Entropy of the five-colouring problem on the bilayer kagome lattice

The infinite bilayer kagome lattice has sites A to F in each cell (x,y). The bonds are A–B, A–C, A–C(−1,0), A–E, A–E(0,−1), B–D, B–D(−1,0), B–F, B–F(0,−1), C–D, C–E, C–E(1,−1), D–F, D–F(1,−1), E–F and their translates, where a bare letter means cell 0. Each site has one of the colours a, b, c, d, e, and δᵢⱼ is 1 for equal colours and 0 otherwise. The Boltzmann weight has a factor (1 − δᵢⱼ) for each bond. Z sums these weights on a box of N sites with free boundaries. Bound p = lim (ln Z)/N, the entropy per site.

Bounds are rounded outwards (lower ones down, upper ones up). Gaps and percentages come from the printed numbers.

Give the states a, b, c, d, e independent probabilities (0, 0, 1/2, 0, 1/2) on A; (0, 1, 0, 0, 0) on B; (1, 0, 0, 0, 0) on C; (0, 0, 0, 1/2, 1/2) on D; (0, 1/2, 0, 1/2, 0) on E; (1/2, 0, 1/2, 0, 0) on F, which breaks no exclusion. No state has an entropy above p, so p ≥ 0.4620.

Order the sites by y, then x, then letter, and write the weight as a product of one factor W per site, which depends on that site and on a few earlier ones, its shield. Summing over the last site turns its W into a number R(shield), and so on backwards, so each site multiplies Z by between min R and max R. Moving a positive factor from some sites in one W to their translates in another leaves p unchanged, and can make R more even. Each site is numbered 0, and its shield 1, 2, … is the first k of its list, but always includes those before the semicolon, with which it interacts.
A: C(−1,0), E(0,−1); E(1,−1), D(−1,0), F(0,−1), F(1,−1), E(−1,0), E(2,−1)
B: A, D(−1,0), F(0,−1); F(1,−1), E(1,−1), F(−1,0), F(2,−1), E(−1,0)
C: A, E(1,−1); B, F(1,−1), E(2,−1), F(2,−1), E(−1,0), F(−1,0)
D: C, B, F(1,−1); F(2,−1), A, E(1,−1), E(2,−1), F(−1,0)
E: C, A; D, B, E(−1,0), F(−1,0), E(2,−1), E(−2,0)
F: E, D, B; F(−1,0), E(−1,0), F(2,−1), F(−2,0), F(1,−1)
Shield states are listed up to permuting the colours. States that break an exclusion within the shield cannot occur, and are left out.

With nothing moved, only the sites that interact with site 0 matter.
A: With the exclusion already obeyed on 1–2, W = (1 − δ₀₁)(1 − δ₀₂), and R = 3 always.
B: With the exclusion already obeyed on 2–3, W = (1 − δ₀₁)(1 − δ₀₂)(1 − δ₀₃), so R(aab) = R(aba) = 3, R(abc) = 2.
C: W = (1 − δ₀₁)(1 − δ₀₂), so R(aa) = 4, R(ab) = 3.
D: W = (1 − δ₀₁)(1 − δ₀₂)(1 − δ₀₃), so R(aaa) = 4, R(aab) = R(aba) = R(abb) = 3, R(abc) = 2.
E: With the exclusion already obeyed on 1–2, W = (1 − δ₀₁)(1 − δ₀₂), and R = 3 always.
F: With the exclusion already obeyed on 2–3, W = (1 − δ₀₁)(1 − δ₀₂)(1 − δ₀₃), so R(aab) = R(aba) = 3, R(abc) = 2.
Hence 3 × 2 × 3 × 2 × 3 × 2 ≤ e^(6p) ≤ 3 × 3 × 4 × 4 × 3 × 3, and 0.895 ≤ p ≤ 1.195.

At k = 3, move factors from 1,2 of C to 0,3 of A and 1,2 of D to 0,3 of C.
A: With the exclusion already obeyed on 1–2, W = (1 − δ₀₁)(1 − δ₀₂) · (4/3)^δ₀₃, so R(aba) = R(abb) = 3, R(abc) = 4/3 + 2 = 10/3.
B: With the exclusion already obeyed on 2–3, W = (1 − δ₀₁)(1 − δ₀₂)(1 − δ₀₃), so R(aab) = R(aba) = 3, R(abc) = 2.
C: With the exclusion already obeyed on 1–3, W = (1 − δ₀₁)(1 − δ₀₂) · (3/4)^(−δ₀₃ + δ₁₂), so R(aab) = 1 + 3×3/4 = 13/4, R(abb) = 3, R(abc) = 4/3 + 2 = 10/3.
D: W = (1 − δ₀₁)(1 − δ₀₂)(1 − δ₀₃) · (3/4)^δ₁₂, so R(aaa) = R(aba) = R(abb) = 4×3/4 = 3, R(aab) = 3×3/4 = 9/4, R(abc) = 2.
E: With the exclusion already obeyed on 1–2 and 1–3, W = (1 − δ₀₁)(1 − δ₀₂), and R = 3 always.
F: With the exclusion already obeyed on 2–3, W = (1 − δ₀₁)(1 − δ₀₂)(1 − δ₀₃), so R(aab) = R(aba) = 3, R(abc) = 2.
Hence 3 × 2 × 3 × 2 × 3 × 2 ≤ e^(6p) ≤ 10/3 × 3 × 10/3 × 3 × 3 × 3, and 0.895 ≤ p ≤ 1.134.

At k = 4, move factors from 1,2 of C to 0,3 of A; 2,3 of D to 0,4 of B; 1,2 of D to 0,3 of C; 1,3 of D to 0,4 of C; 1,4 of E to 0,3 of C; 1,2 of F to 0,3 of E and 1,3 of F to 0,4 of E.
A: With the exclusion already obeyed on 1–2 and 1–4, W = (1 − δ₀₁)(1 − δ₀₂) · (4/3)^δ₀₃, so R(abcb) = R(abcc) = R(abcd) = 4/3 + 2 = 10/3, and otherwise R = 3.
B: With the exclusion already obeyed on 2–3, W = (1 − δ₀₁)(1 − δ₀₂)(1 − δ₀₃) · (6/5)^δ₀₄, so R(aabc) = R(abac) = 6/5 + 2 = 16/5, R(abca) = R(abcb) = R(abcc) = 2, R(abcd) = 6/5 + 1 = 11/5, and otherwise R = 3.
C: With the exclusion already obeyed on 1–3 and 2–4, W = (1 − δ₀₁)(1 − δ₀₂) · (3/4)^δ₁₂ · (6/5)^δ₀₄, so R(aabb) = R(aabc) = 9/10 + 3×3/4 = 63/20, R(abba) = R(abca) = 3, R(abbc) = R(abcc) = R(abcd) = 6/5 + 2 = 16/5.
D: W = (1 − δ₀₁)(1 − δ₀₂)(1 − δ₀₃) · (5/6)^(δ₁₂ + δ₁₃ + δ₂₃), so R(aaaa) = R(aaab) = 4×125/216 = 125/54, R(abca) = R(abcb) = R(abcc) = R(abcd) = 2, and otherwise R = 5/2.
E: With the exclusion already obeyed on 1–2, 1–3, 2–4 and 3–4, W = (1 − δ₀₁)(1 − δ₀₂) · (6/5)^δ₁₄ · (3/2)^(δ₀₃ + δ₀₄), so R(abba) = 3×6/5 = 18/5, R(abbc) = 3/2 + 2 = 7/2, R(abca) = 9/5 + 2×6/5 = 21/5, R(abcd) = 2×3/2 + 1 = 4.
F: With the exclusion already obeyed on 2–3, W = (1 − δ₀₁)(1 − δ₀₂)(1 − δ₀₃) · (2/3)^(δ₁₂ + δ₁₃), and R = 3×2/3 = 2 always.
Hence 3 × 2 × 3 × 2 × 7/2 × 2 ≤ e^(6p) ≤ 10/3 × 16/5 × 16/5 × 5/2 × 21/5 × 2, and 0.921 ≤ p ≤ 1.096.

Next, arbitrary moved factors are optimized for each side separately, the lower one by a local search. The upper bound is then the Markov entropy decomposition, which replaces the entropy per site by that of a site given its shield. Gaps are relative to Δ ≈ 1.02, the midpoint of the best bounds.
k | shield states | p ≥ | p ≤ | gap/Δ | time
2 | 15 | 0.895 | 1.195 | 29% | 0.3 s
3 | 19 | 0.898 | 1.133 | 23% | 0.4 s
4 | 53 | 0.926 | 1.081 | 15% | 2 s
5 | 140 | 0.988 | 1.047 | 5.8% | 37 s
6 | 457 | 1.011 | 1.036 | 2.5% | 0.3 s
7 | 1,958 | 1.013 | 1.031 | 1.8% | 1 s
8 | 7,951 | 1.014 | 1.027 | 1.3% | 28 s

The Bethe approximation, 1.0516, lies 2.4% of Δ above the best upper bound. At k = 6, the upper bound is 1.195 with nothing moved, no better with one-site factors, 1.051 with pairs, 1.040 with triples and 1.036 with four-site factors, as with all factors.